Extinction rate of a population with infection, one-way infection, pair annihilation and triplet annihilation

Each site of an infinite chain is empty (0) or holds a particle (1). Strings of adjacent sites change as follows:
1 → 0 at rate 1
10 → 11 and 01 → 11 at rate 1 each
10 → 11 at rate 1
11 → 00 at rate 1
111 → 000 at rate 1
Bound the gap α above the empty state: the supremum of the rates at which the mean particle number decays exponentially from every finite start.

Bounds are rounded outwards (lower ones down, upper ones up). The percentage width comes from the printed bounds.

Let [w] count the occurrences of a pattern w, with * for any site, and let a prime denote the expected rate of change. Empty sites can be eliminated, as in [10] = [1] − [11]. Then
[1]′ = 2[1] − 5[11] − 3[111]
[11]′ = 3[1] − 6[11] + 3[1*1] − 7[111] − 2[1111]
[1*1]′ = 3[11] − 2[1*1] − 6[111] + 3[1**1] − 2[1*11] − 3[11*1] − 2[1111] − [1*111] − [111*1]
[111]′ = 3[11] + 3[1*1] − 12[111] + 2[1*11] + [11*1] − 7[1111] − 2[11111]

Lower bounds. These equations need not close. It is enough to find a combination F, at least a multiple of the particle number, with F′ ≤ −γF in every finite configuration; then α ≥ γ.
- F = [1] has F′ = 2[1] − 5[11] − 3[111]. On the configurations 1, 11, 101, 111, 1001, 1011, 1101, 1111, −F′/F is −2.00, 0.50, −2.00, 2.33, −2.00, −0.33, −0.33, 3.25. In general −F′ + 2F = 5[11] + 3[111] ≥ 0, which does not show decay.
- F = 3[1] − 2[11] = [1] + 2[01] has F′ = −3[11] − 6[1*1] + 5[111] + 4[1111]. On the configurations 1, 11, 101, 111, 1001, 1011, 1101, 1111, −F′/F is 0, 0.75, 1.00, 1.40, 0, 1.29, 1.29, 1.17. In general −F′ = 3[011] + 6[101] + 4[0111] ≥ 0, which does not show decay.
- F = 50[1] − 42[11] − 14[1*1] + 20[111] = 14[1] + 16[01] + 14[001] + 6[010] has F′ = −26[1] + 20[11] − 38[1*1] − 12[111] − 42[1**1] + 68[1*11] + 62[11*1] − 28[1111] + 14[1*111] + 14[111*1] − 40[11111]. On the configurations 1, 11, 101, 111, 1001, 1011, 1101, 1111, −F′/F is 0.52, 0.55, 1.05, 1.22, 0.94, 0.74, 0.81, 0.98. In general −F′ − 0.52F = 0.72[11] + 0.4[101] + 1.12[0011] + 20[0101] + 8[0111] + 42[1001] + 24.88[1010] + 14[00111] + 12[01110] + 14[11100] ≥ 0, so α ≥ 0.52.

Upper bounds. Ending the process once its particles span more than 3 sites only speeds the decay. The shapes 1, 11, 101, 111 then have the generator G = [[−4,3,0,0], [2,−6,0,3], [2,0,−8,3], [2,2,1,−9]]. The vector f = (34, 28, 19, 19) has −Gf = (52, 43, 27, 28) ≤ 1.54f, so α ≤ 1.54. Widths 2, 4, 6, 9, 12 with f optimized give 2.36, 1.14, 0.886, 0.789, 0.7667 (the last in 5 s).

An F with F′ ≥ −γF likewise gives α ≤ γ. Linear programs over the patterns up to each length, verified in integers, give:
length | α ≥ | α ≤ | seconds
1 | fails (≈ −2.0) | 6.00 | 0.2
2 | none | 2.52 | 0.2
3 | 0.542 | 1.68 | 0.2
4 | 0.691 | 1.22 | 0.3
5 | 0.740 | 0.951 | 0.4
6 | 0.753 | 0.861 | 0.8
8 | 0.7595 | 0.792 | 11

So 0.7595 ≤ α ≤ 0.7667, a width of 0.94% of the upper bound. Of the lengths tried, 3 is the first to prove exponential extinction.